Entropy of the six-colouring problem on the bow-tie lattice

The infinite bow-tie lattice has sites A and B in each cell (x,y). The bonds are A–A(1,0), A–B, A–B(−1,0), A–B(0,−1), A–B(−1,−1) and their translates, where a bare letter means cell 0. Each site has one of the colours a, b, c, d, e, f, and δᵢⱼ is 1 for equal colours and 0 otherwise. The Boltzmann weight has a factor (1 − δᵢⱼ) for each bond. Z sums these weights on a box of N sites with free boundaries. Bound p = lim (ln Z)/N, the entropy per site.

Bounds are rounded outwards (lower ones down, upper ones up). Gaps and percentages come from the printed numbers.

Label sublattices by x mod 2, and give the states a, b, c, d, e, f independent probabilities (0, 1, 0, 0, 0, 0) on A₀; (0, 0, 0, 0, 1/2, 1/2) on A₁; (1/3, 0, 1/3, 1/3, 0, 0) on B, which breaks no exclusion. No state has an entropy above p, so p ≥ 0.7225.

Order the sites by y, then x, then letter, and write the weight as a product of one factor W per site, which depends on that site and on a few earlier ones, its shield. Summing over the last site turns its W into a number R(shield), and so on backwards, so each site multiplies Z by between min R and max R. Moving a positive factor from some sites in one W to their translates in another leaves p unchanged, and can make R more even. Each site is numbered 0, and its shield 1, 2, … is the first k of its list, but always includes those before the semicolon, with which it interacts.
A: B(−1,0), A(−1,0), B(0,−1), B(−1,−1); B(1,−1), B(2,−1), B(3,−1), B(−2,0)
B: A; B(−1,0), B(1,−1), B(0,−1), B(2,−1), B(−2,0), B(3,−1), B(−3,0)
Shield states are listed up to permuting the colours. States that break an exclusion within the shield cannot occur, and are left out.

With nothing moved, only the sites that interact with site 0 matter.
A: With the exclusion already obeyed on 1–2 and 2–4, W = (1 − δ₀₁)(1 − δ₀₂)(1 − δ₀₃)(1 − δ₀₄), so R(abaa) = R(abba) = 4, R(abcd) = 2, and otherwise R = 3.
B: W = (1 − δ₀₁), and R = 5 always.
Hence 2 × 5 ≤ e^(2p) ≤ 4 × 5, and 1.151 ≤ p ≤ 1.498.

At k = 3, move factors from 1,3 of A to 0,3 of B and 2,3 of A to 1,3 of B.
A: With the exclusion already obeyed on 1–2 and 2–4, W = (1 − δ₀₁)(1 − δ₀₂)(1 − δ₀₃)(1 − δ₀₄) · (2/3)^δ₁₃ · (4/5)^δ₂₃, so R(abaa) = 4×2/3 = 8/3, R(abac) = R(abcd) = 3×2/3 = 2, R(abba) = 4×4/5 = 16/5, R(abbc) = 3×4/5 = 12/5, R(abca) = R(abcc) = 3.
B: With the exclusion already obeyed on 1–2, W = (1 − δ₀₁) · (3/2)^δ₀₃ · (5/4)^δ₁₃, so R(aba) = 5×5/4 = 25/4, R(abb) = R(abc) = 3/2 + 4 = 11/2.
Hence 2 × 11/2 ≤ e^(2p) ≤ 16/5 × 25/4, and 1.198 ≤ p ≤ 1.498.

At k = 4, move factors from 1,3 of A to 0,3 of B; 1,4 of A to 0,4 of B; 3,4 of A to 0,2 of B and 2,3 of A to 1,3 of B.
A: With the exclusion already obeyed on 1–2 and 2–4, W = (1 − δ₀₁)(1 − δ₀₂)(1 − δ₀₃)(1 − δ₀₄) · (3/4)^(δ₁₃ + δ₁₄) · (7/8)^(δ₂₃ + δ₃₄), so R(abaa) = 4×63/128 = 63/32, R(abac) = R(abca) = 3×3/4 = 9/4, R(abba) = R(abbc) = R(abcc) = 4×21/32 = 21/8, R(abcd) = 2.
B: With the exclusion already obeyed on 1–2 and 1–4, W = (1 − δ₀₁) · (4/3)^(δ₀₃ + δ₀₄) · (8/7)^(δ₀₂ + δ₁₃), so R(abab) = 256/147 + 4×8/7 = 928/147, R(abac) = 64/49 + 32/21 + 3×8/7 = 920/147, R(abbb) = 128/63 + 4 = 380/63, R(abbc) = R(abcb) = 32/21 + 4/3 + 3 = 41/7, R(abcc) = 8/7 + 16/9 + 3 = 373/63, R(abcd) = 8/7 + 2×4/3 + 2 = 122/21.
Hence 63/32 × 122/21 ≤ e^(2p) ≤ 21/8 × 928/147, and 1.218 ≤ p ≤ 1.404.

Next, arbitrary moved factors are optimized for each side separately, the lower one by a local search. The upper bound is then the Markov entropy decomposition, which replaces the entropy per site by that of a site given its shield. Gaps are relative to Δ ≈ 1.30, the midpoint of the best bounds.
k | shield states | p ≥ | p ≤ | gap/Δ | time
1 | 8 | 1.151 | 1.498 | 27% | 0.08 s
2 | 8 | 1.198 | 1.498 | 23% | 0.09 s
3 | 10 | 1.228 | 1.478 | 19% | 0.1 s
4 | 14 | 1.272 | 1.387 | 8.8% | 0.1 s
5 | 54 | 1.273 | 1.312 | 3.0% | 0.1 s
6 | 228 | 1.291 | 1.310 | 1.5% | 0.2 s
7 | 1,044 | 1.294 | 1.308 | 1.1% | 0.6 s
8 | 4,602 | 1.2965 | 1.3015 | 0.38% | 8 s

Adding B(1,−1) for A and B(2,−1) for B at k = 5 divides the gap by 2.9, while adding B(−1,0) for B at k = 2 removes 14% of it. The Bethe approximation, 1.3360, lies 2.7% of Δ above the best upper bound. At k = 6, the upper bound is 1.498 with nothing moved, no better with one-site factors, 1.337 with pairs, 1.316 with triples and 1.310 with four-site factors, as with all factors.